Relaxation rate of a birth–death process with cooperatively repressed production

A count n = 0, 1, 2, … rises by one at rate b(n) = 12n/(n + 2) + 100/(n² + 36) (saturating self-activation + cooperatively repressed production) and falls by one at rate d(n) = 4n (decay). Bound the generator's gap Δ, with no cut-off on n.

Bounds are rounded outwards (lower ones down, upper ones up). Percentages come from the printed bounds.

For any observable f, the differences f(n+1) − f(n) decay under a tridiagonal matrix whose row n is −d(n), a(n) = b(n) + d(n+1), −b(n+1). Constants drop out, so its lowest level is Δ. A positive trial vector with successive ratios v(n) gives Chen's Barta-type bound Δ ≥ inf κ(n), κ = a(n) − d(n)/v(n−1) − b(n+1)v(n).
With v = 1, κ = (4n⁶ + 28n⁵ + 332n⁴ + 1948n³ + 7868n² + 28340n + 600)/[(n + 2)(n + 3)(n² + 36)(n² + 2n + 37)], and runs 25/333, 163/74, 277/90, 3.50, 3.71, 3.82, …. Its least value is at n = 0, so Δ ≥ 25/333.

From π(n+1)/π(n) = b(n)/d(n+1), the equilibrium π runs 0.32, 0.22, 0.19, 0.13, 0.078, 0.038, 0.016, 0.0061, …, with median 1. Hardy's inequality gives Δ ≥ 1/(4B), where B is the largest product of a tail's probability and the resistance Σ1/(πb) between it and the median. From the unrounded π, the largest on each side are 1/b(0) = 9/25 for n = 0 and 0.273 × 1.31 for n ≥ 3. So Δ ≥ 1/(4 × 0.36) ≥ 0.694.

To force κ ≥ x, take p(n) = b(n+1)v(n) from the pivots p(n) = a(n) − x − b(n)d(n)/p(n−1). Long values of b, d and a are shown to five digits, but used unrounded:
n | b | d | a | p at x = 2.26, rounded down | at 2.28, up
0 | 25/9 | 0 | 61/9 | 4.51 | 4.5
1 | 248/37 | 4 | 544/37 | 6.49 | 6.47
2 | 8.5 | 8 | 20.5 | 7.76 | 7.71
3 | 424/45 | 12 | 1144/45 | 8.59 | 8.48
4 | 129/13 | 16 | 389/13 | 9.18 | 8.93
5 | 4360/427 | 20 | 34.211 | 9.7 | 9.07
6 | 187/18 | 24 | 691/18 | 10.4 | 8.62
7 | 536/51 | 28 | 2168/51 | 11.9 | 6.1
8 | 10.6 | 32 | 46.6 | – | −11.2
As p(7) ≥ b(8), continue with v = 1. Then κ(8 + j) − 2.26 ≥ (87j⁶ + 4785j⁵ + 114423j⁴ + 1536679j³ + 12248494j² + 54995540j + 107279000)/[50(j + 11)(j + 10)(j² + 16j + 100)(j² + 18j + 117)] ≥ 0, so Δ ≥ 2.26. The pivot −11.2 shows that a finite block has a level at or below 2.28, so Δ ≤ 2.28.

The same two tests, with x optimized:
pivots kept | tail v | Δ ≥ | Δ ≤ | width over the best upper bound | seconds
2 | 1 | 1.30 | 4.23 | 129% | 0.3
4 | 1 | 2.11 | 2.74 | 28% | 0.3
6 | 1 | 2.252 | 2.366 | 5.0% | 0.3
7 | 1 | 2.2652 | 2.308 | 1.9% | 0.3
9 | 1 | 2.27022 | 2.2746 | 0.19% | 0.3
11 | 1 | 2.27057 | 2.27088 | 0.014% | 0.3
13 | 1 | 2.27059 | 2.27061 | <0.001% | 0.3

So 2.27059 ≤ Δ ≤ 2.27061, a width of under 0.001% of the upper bound. Hardy reaches 31% of that bound, and v = 1 reaches 3.3%. The test function n has ⟨b⟩/Var n ≈ 6.62/2.70, about 1.08 times that bound (uncertified).